The Ising ferromagnet in a field on the triangular lattice with third neighbours, from its Lee–Yang zeros

The infinite triangular lattice with third neighbours has a site at each integer (r₁,r₂). Bonds join sites that differ by (1,0), (0,1), (2,0), (1,−1), (0,2) or (2,−2). Relative to all spins up, each bond of unlike spins has weight u = e^(−2βJ) = 9/10, and each down spin z = e^(−2βh) = 1/2. Bound p = lim (ln Z)/N per site.

Bounds, including that on the zeros' angle, are rounded outwards (lower ones down, upper ones up). Gaps come from the printed numbers.

By Lee and Yang all zeros lie at z = e^(iθ), so p is the mean of g(x) = ½ ln(1/4 + (1/2)x) over x = 2 − 2cos θ in [0, 4], and g's derivatives alternate in sign. The cluster expansion p = Σ bₖzᵏ gives cₖ = ⟨cos kθ⟩ = −k bₖ, and then ⟨x⟩ = 2 − 2c₁, ⟨x²⟩ = 6 − 8c₁ + 2c₂, and so on.

A cell has one site of coordination 12, six bonds, seven triangles and 42 four-rings. Expanding the density of down spins on Weitz's tree of self-avoiding walks gives:
b₁ = u¹², so c₁ ≈ −0.2824
b₂ = 6u²² − (13/2)u²⁴, so c₂ ≈ −0.1448
b₃ = 7u³⁰ + 45u³² − 123u³⁴ + (214/3)u³⁶, so c₃ ≈ −0.08383
b₄ = 27u³⁸ + 117u⁴⁰ + 166u⁴² − 1737u⁴⁴ + 2391u⁴⁶ − (3857/4)u⁴⁸, so c₄ ≈ −0.04405
b₅ = 15u⁴⁴ + 120u⁴⁶ + 495u⁴⁸ + 630u⁵⁰ − 2352u⁵² − 17713u⁵⁴ + 51258u⁵⁶ − 47073u⁵⁸ + (73101/5)u⁶⁰, so c₅ ≈ −0.01506

For k = 0, 1, …, the moments mₖ = ⟨xᵏ⟩ begin 1, then about 2.56486, 7.96991, 26.9034, 94.7786, 342.571. The means of (4 − x)xᵏ begin about 1.43514, 2.28952, 4.97625, 12.8350, 36.5432. These means, and the rules and series below, use the unrounded cₖ.

A Gauss, Radau or Lobatto rule replaces the spectrum by a few weighted nodes with the same moments up to order K, fixing none, one or both ends of x's range as nodes. The others are the roots of a polynomial that is orthogonal under the weight which vanishes at those ends. The rule integrates a Hermite interpolant of g, whose remainder has one sign, so rules with a node at 0 give lower bounds and the others upper bounds.
K = 1: Lobatto gives 0.3588 g(0) + 0.6412 g(4) ≈ −0.249 + 0.260, so p ≥ 0.011.
   Gauss gives g(2.565), so p ≤ 0.214.
K = 2: Radau gives 0.1746 g(0) + 0.8254 g(3.107) ≈ −0.121 + 0.243, so p ≥ 0.122.
   Radau gives 0.59681 g(1.5953) + 0.4032 g(4) ≈ 0.0139 + 0.1635, so p ≤ 0.178.
K = 3: Lobatto gives 0.09544 g(0) + 0.57672 g(2.1735) + 0.3278 g(4) ≈ −0.0662 + 0.0837 + 0.1329, so p ≥ 0.150.
   Gauss, from the roots of x² − 4.644x + 3.941, gives 0.3992 g(1.118) + 0.6008 g(3.526) ≈ −0.042 + 0.210, so p ≤ 0.168.

Gaps are relative to the last row's midpoint, p ≈ 0.163.
K | p ≥ | p ≤ | gap/p
4 | 0.1590 | 0.1650 | 3.7%
5 | 0.1619 | 0.1641 | 1.3%
These rules and 5 exact moments took 1 s. The cluster expansion begins with about 0.1412 + 0.01810 + 0.003493 + 0.0006883 ≈ 0.1635. Over a range of z, K = 5 gives:
z | p ≥ | p ≤
1/10 | 0.028995 | 0.028996
1/4 | 0.075582 | 0.075628
1/2 | 0.1619 | 0.1641
3/4 | 0.252 | 0.270
9/10 | 0.294 | 0.341

The magnetization is M = ⟨(3/4)/(1/4 + (1/2)x)⟩. That function's derivatives have the opposite signs, so the K = 5 rules swap sides and give 0.614 ≤ M ≤ 0.637. The lowest node of the upper rule for p, x = 0.6983, proves that zeros come within 0.863 radians of z = 1.